Extended Bose–Hubbard model on the sodalite net at fixed chemical potential: moment bootstrap

Each site of the infinite sodalite net (the corners and edges of space-filling truncated octahedra) holds any number of bosons, n = b†b. A site has 4 neighbours.
H = −Σ_⟨ij⟩ (b_i†b_j + h.c.) + 2 Σ_⟨ij⟩ n_i n_j + 8 Σ n_i(n_i − 1) − 21 Σ n_i.
Bound e, the lowest energy per site over all particle numbers.

Bounds and proved ranges are rounded outwards (lower ends down, upper ends up). Gaps come from the rounded bounds.

For a first lower bound, dropping (b_i − b_j)†(b_i − b_j) ≥ 0 and n_i n_j ≥ 0 from every bond leaves 8n(n − 1) − 25n on each site. For n = 0, 1, 2, … this convex function starts 0, −25, −34, −27, −4, so e ≥ −34.

Trial states give the upper bounds −18.17 from a mean-field product with ⟨n⟩ = 1.26 and |⟨b⟩| = 0.87; −18.34 from a product of clusters of 4 sites.

The bootstrap works with the moments of a large periodic lattice's ground state, which stays a ground state when averaged over the space group, complex conjugation and the global phase. Let 1 be a neighbour of site 0, and average over the choices. Then
e = −21⟨n⟩ + 8⟨b†²b²⟩ − 4⟨b₀†b₁⟩ + 4⟨n₀n₁⟩.
Minimizing this under constraints that the ground state obeys gives a lower bound. For any operators O, the matrix ⟨O†O′⟩ is positive (positivity), and ⟨[H, O]⟩ = 0 (stationarity). As no O can lower the energy, the matrix G(O, O′) = ½⟨O†[H, O′] + O′†[H, O]⟩ is positive too (stability). For example,
G(b, b) = 21⟨n⟩ − 16⟨b†²b²⟩ + 4⟨b₀†b₁⟩ − 8⟨n₀n₁⟩
G(b†, b†) = −21 + 19⟨n⟩ + 16⟨b†²b²⟩ − 4⟨b₀†b₁⟩ + 8⟨n₀n₁⟩
G(n, n) = 4⟨b₀†b₁⟩
G(b², b²) = 26⟨b†²b²⟩ − 32⟨b†³b³⟩ + 8⟨b₀†²b₀b₁⟩ − 16⟨b₀†²b₁†b₀²b₁⟩
G(b†b², b†b²) = 5⟨b†²b²⟩ − 27⟨b†³b³⟩ − 16⟨b†⁴b⁴⟩ + 8⟨b₀†²b₀b₁⟩ − 8⟨b₀†²b₁†b₀²b₁⟩ + 4⟨b₀†³b₀²b₁⟩ − 8⟨b₀†³b₁†b₀³b₁⟩
G(b†², b†²) = −52 + 120⟨n⟩ + 166⟨b†²b²⟩ + 32⟨b†³b³⟩ − 16⟨b₀†b₁⟩ + 64⟨n₀n₁⟩ − 8⟨b₀†²b₀b₁⟩ + 16⟨b₀†²b₁†b₀²b₁⟩
G(b, b†b²) = 5⟨b†²b²⟩ − 16⟨b†³b³⟩ + 4⟨b₀†²b₀b₁⟩ − 8⟨b₀†²b₁†b₀²b₁⟩

The first rung is positivity for the operators 1, b₀², b₀³, and b, b† and n on site 0 and its 4 neighbours. Later rungs add stationarity and stability, which grow with the moments in use, and these groups of operators with their adjoints (not counting any that the first rung has):
hops (8 operators): b_i†b_j, n_j on bonds at site 0
far (20 operators): b within two steps
two-step (32 operators): b_i†b_k for two-step paths that contain site 0
cubics (42 operators): b_i, n_i b_i, n_i b_j, b_i†b_j² on the hops' bonds
pairs (17 operators): b_i², b_i b_j there
quartics (25 operators): b_i†²b_i², b_i†²b_i b_j, n_i n_j there
integers: ⟨O†(n₀ − m)(n₀ − m − 1)O′⟩ is positive, for m = 0…3 and O of degree 2 or less
Each dual certificate is checked in interval arithmetic. Its residual is controlled by a priori bounds ⟨b†ᵏbᵏ⟩ ≤ 2.6, 4.1, 4.6, 3.4, … for k = 1, 2, …, which follow from G(bᵏ, bᵏ) ≥ 0.

Each row keeps the earlier constraints. Where there was a choice, the first column shows the gap that each candidate would leave, and the best was taken. Gaps to −18.34 are relative to the size of the best trial state's hopping energy, which is 3.14.
gap if added | added | moments | largest matrix | e ≥ | gap | seconds (other candidates excluded)
– | first rung | 9 | 6 | −22.69 | 139% | 0.02
– | stationarity and stability | 23 | 6 | −22.69 | 139% | 0.02
hops 39%, far 139%, two-step 82%, cubics 68%, pairs 139%, quartics 106%, integers 110% | hops | 69 | 14 | −19.55 | 39% | 0.03
far 39%, two-step 32%, cubics 33%, pairs 35%, quartics 25%, integers 39% | quartics | 159 | 39 | −19.13 | 25% | 0.2
far 25%, two-step 21%, cubics 24%, pairs 25%, integers 24% | two-step | 227 | 71 | −18.99 | 21% | 0.2
far 20%, cubics 20%, pairs 21%, integers 20% | cubics | 477 | 71 | −18.96 | 20% | 1
far 18%, pairs 20%, integers 19% | far | 709 | 71 | −18.91 | 18% | 2
pairs 18%, integers 18% | integers | 719 | 71 | −18.90 | 18% | 2
– | pairs | 719 | 71 | −18.90 | 18% | 2
The last rung has 48 stationarity equations. Its gap is 32% without stability, 23% without hops, 21% without quartics, 19% without two-step, 19% without cubics, 19% without far and still 18% without any one of integers, stationarity or pairs.

Some optimal moments of the first and last rungs follow. They are uncertified, and quantities at an optimum use their unrounded values. Extremizing a moment on the last rung, with the energy held below the best trial state's, proves a range for it. A dash marks a first-rung moment that isn't in e.
moment | first rung | last rung | proved range
⟨n⟩ | 1.37 | 1.29 | 1.11 to 1.44
⟨b†²b²⟩ | 0.52 | 0.67 | 0.29 to 0.99
⟨b₀†b₁⟩ | 1.37 | 0.87 | 0.50 to 1.06
⟨n₀n₁⟩ | 1.89 | 1.57 | 1.15 to 1.93
⟨b†³b³⟩ | – | 0.06 | 0.0008 to 0.18
At the last optimum, G(b, b†b²)² ≤ G(b, b) G(b†b², b†b²) reads 0.179² ≤ 7.28 × 1.95. The density is strictly between 1 and 2, which excludes a Mott insulator of integer filling. In all, −18.90 ≤ e ≤ −18.34. Fitted to the last rung's moments, the operator A ≈ b₀ + 1.35n₀b₀ − 0.8 Σ_j b_j + 0.23n₀ Σ_j b_j − 0.012 Σ_j n_j b_j has ⟨A†A⟩ = 0.092 before rounding, against 1.3 for its first term alone, so its square is a nearly tight constraint.

With stationarity, stability, hops, quartics and two-step added, at other chemical potentials:
coefficient of Σ n | e ≥ | trial state's e | ⟨n⟩
−13 | −10.11 | −9.50 | 0.75 to 1.12
−17 | −14.22 | −13.63 | 0.90 to 1.28
−25 | −24.52 | −23.76 | 1.24 to 1.64
−29 | −30.79 | −29.93 | 1.41 to 1.81